How a potential on C4 polarizes the rest of 5-fluorouracil

5-Fluorouracil, C₄H₃FN₂O₂, has the SMILES O=c1[nH]cc(F)c(=O)[nH]1, whose order numbers its heavy atoms. It is held planar, with these (y, z) in Å: O1 (0.61, −2.61), C2 (0.32, −1.43), N3 (−0.99, −0.96), C4 (−1.33, 0.38), C5 (−0.37, 1.33), F6 (−0.69, 2.64), C7 (1.05, 0.99), O8 (1.98, 1.78), N9 (1.26, −0.40). Hydrogens lie on the outer bisectors, with N–H = 1.01 Å and C–H = 1.09 Å. Ĥ is the Coulomb Hamiltonian of 12 π electrons (54 more are frozen) in 9 orbitals: π₁² π₂² π₃² π₄² π₅² π₆² of Hartree–Fock (RHF) in cc-pVDZ, and the 3 virtual π combinations closest to the STO-3G space. Its rounded integrals define a finite-basis problem, not the continuum one. Energies are in Eh, with totals counted from E(RHF) = −511.342 Eh. The Fock levels are π₁ −0.715 (71% on F6), π₂ −0.665 (25% on C2), π₃ −0.576 (32% on O8), π₄ −0.526 (26% each on N3 and O1), π₅ −0.441 (47% on N9), π₆ −0.367 (36% on C5), π₇ 0.163 (38% on C4), π₈ 0.233 (47% on C2) and π₉ 0.373 (27% on C7). Percentages are uncertified weights of orbitals on atoms and, below, of vectors in excitations i → a of the RHF determinant (only the largest are listed).

ψ is the lowest of 2520 ¹A′ states (in Cs), with energy E₀. Let O_b be the number of π electrons on atom b, in Löwdin-orthogonalized projections of the valence STO-3G functions. Adding −εO_a to Ĥ, where a is C4, changes ⟨O_b⟩ by εR_b to first order. Bound R_b, first when b is O8. Bounds are rounded outwards. Widths are taken from the printed bounds; other table entries, intermediate steps and diagnostics use unrounded values.

As an exception, the self-response's ratio to the uncoupled one comes from the printed numbers. Its range is rounded outwards.

R_b = 2⟨f|K⁻¹|g⟩, where K = Ĥ − E₀, and f and g are the parts of O_aψ and O_bψ orthogonal to ψ. An untimed diagonalization, then verified, supplies ψ and the gap in K ⪰ Δ for each symmetry in which f has a part:
symmetry | states | lowest state | Δ | f consists of | ‖f‖ | ‖g‖ | ⟨f, g⟩
¹A′ | 2519 | 78% π₆ → π₇ | 0.315 | 32% π₄ → π₇ and 21% π₆ → π₇ | 0.5958 | 0.5576 | −0.0152

For any x and y, with residuals r = f − Kx and s = g − Ky, J = ⟨f, y⟩ + ⟨x, s⟩ is off by ⟨r|K⁻¹|s⟩. As ‖2K⁻¹ − 1/Δ‖ ≤ 1/Δ, R_b lies in 2J + (⟨r, s⟩ ± ‖r‖‖s‖)/Δ (Barnsley–Robinson). With x = y = 0 this is (−0.01523 ± 0.5958×0.5576)/0.315 ≈ [−1.11, 1.01]. Taking x = f/ω, with f's mean excitation energy ω = 0.523, and y likewise, gives −0.1121 + (−0.002564 ± 0.1376×0.1621)/0.315 ≈ [−0.20, −0.04]. Later rows make J stationary in larger spaces: the span of O_cψ over all atoms c, or excitations of the determinant. Widths are relative to the uncertified R_b = −0.129.
x and y | dimension | ms | 2J | centre shift | ± | R_b | relative width | R_a
x = y = 0 | 0 | 27 | 0 | −0.048 | 1.055 | [−1.11, 1.01] | 1640% | [0.00, 2.26]
x ∝ f, y ∝ g | 1 | 40 | −0.112 | −0.008 | 0.071 | [−0.20, −0.04] | 124% | [1.35, 1.48]
span of all O_cψ | 8 | 34 | −0.1256 | −0.0025 | 0.0473 | [−0.176, −0.080] | 74% | [1.374, 1.468]
singles | 18 | 500 | −0.095 | −0.033 | 0.498 | [−0.63, 0.37] | 775% | [1.19, 2.09]
up to doubles | 189 | 470 | −0.115 | −0.021 | 0.367 | [−0.51, 0.24] | 581% | [1.26, 2.02]
up to triples | 769 | 210 | −0.125 | −0.0102 | 0.0429 | [−0.179, −0.092] | 67% | [1.421, 1.477]
up to quadruples | 1714 | 200 | −0.1288 | −0.0003 | 0.0107 | [−0.140, −0.118] | 17% | [1.427, 1.448]
up to quintuples | 2344 | 810 | −0.1288 | −0.00033 | 0.00063 | [−0.1298, −0.1284] | 1.1% | [1.42962, 1.43026]

The 8 vectors made from the correlated ψ give an interval 7.8 times narrower than the 189 excitations of the determinant.

For all atoms, beside the uncertified sum over uncoupled RHF orbitals:
b | bonds from C4 | ⟨f, g⟩ | uncoupled | x ∝ f, y ∝ g | span of all O_cψ | up to quintuples | first of all the trial spaces to fix the sign
C4 | 0 | 0.3550 | 1.459 | [1.35, 1.48] | [1.374, 1.468] | [1.42962, 1.43026] | x ∝ f, y ∝ g
N3 | 1 | −0.0794 | −0.119 | [−0.32, −0.19] | [−0.293, −0.200] | [−0.24162, −0.24072] | x ∝ f, y ∝ g
C5 | 1 | −0.2450 | −1.075 | [−1.05, −0.89] | [−1.023, −0.924] | [−0.98651, −0.98602] | x ∝ f, y ∝ g
C2 | 2 | 0.0017 | 0.006 | [−0.04, 0.08] | [−0.029, 0.068] | [0.0175, 0.0186] | up to quadruples
F6 | 2 | −0.0149 | −0.085 | [−0.102, −0.065] | [−0.100, −0.073] | [−0.08820, −0.08794] | x ∝ f, y ∝ g
C7 | 2 | 0.0043 | −0.038 | [−0.02, 0.11] | [−0.01, 0.10] | [0.04165, 0.04264] | up to triples
O1 | 3 | −0.0008 | 0.002 | [−0.07, 0.07] | [−0.040, 0.046] | [0.0026, 0.0041] | up to quintuples
O8 | 3 | −0.0152 | −0.110 | [−0.20, −0.04] | [−0.176, −0.080] | [−0.1298, −0.1284] | x ∝ f, y ∝ g
N9 | 3 | −0.0057 | −0.040 | [−0.11, 0.01] | [−0.098, −0.003] | [−0.04932, −0.04841] | span of all O_cψ

Alternation of the sign with the number of bonds provably fails at F6 and O1. The uncoupled estimate has the wrong sign at C7. By the best bounds on R_a, the self-response is 0.97 to 0.99 times the uncoupled one.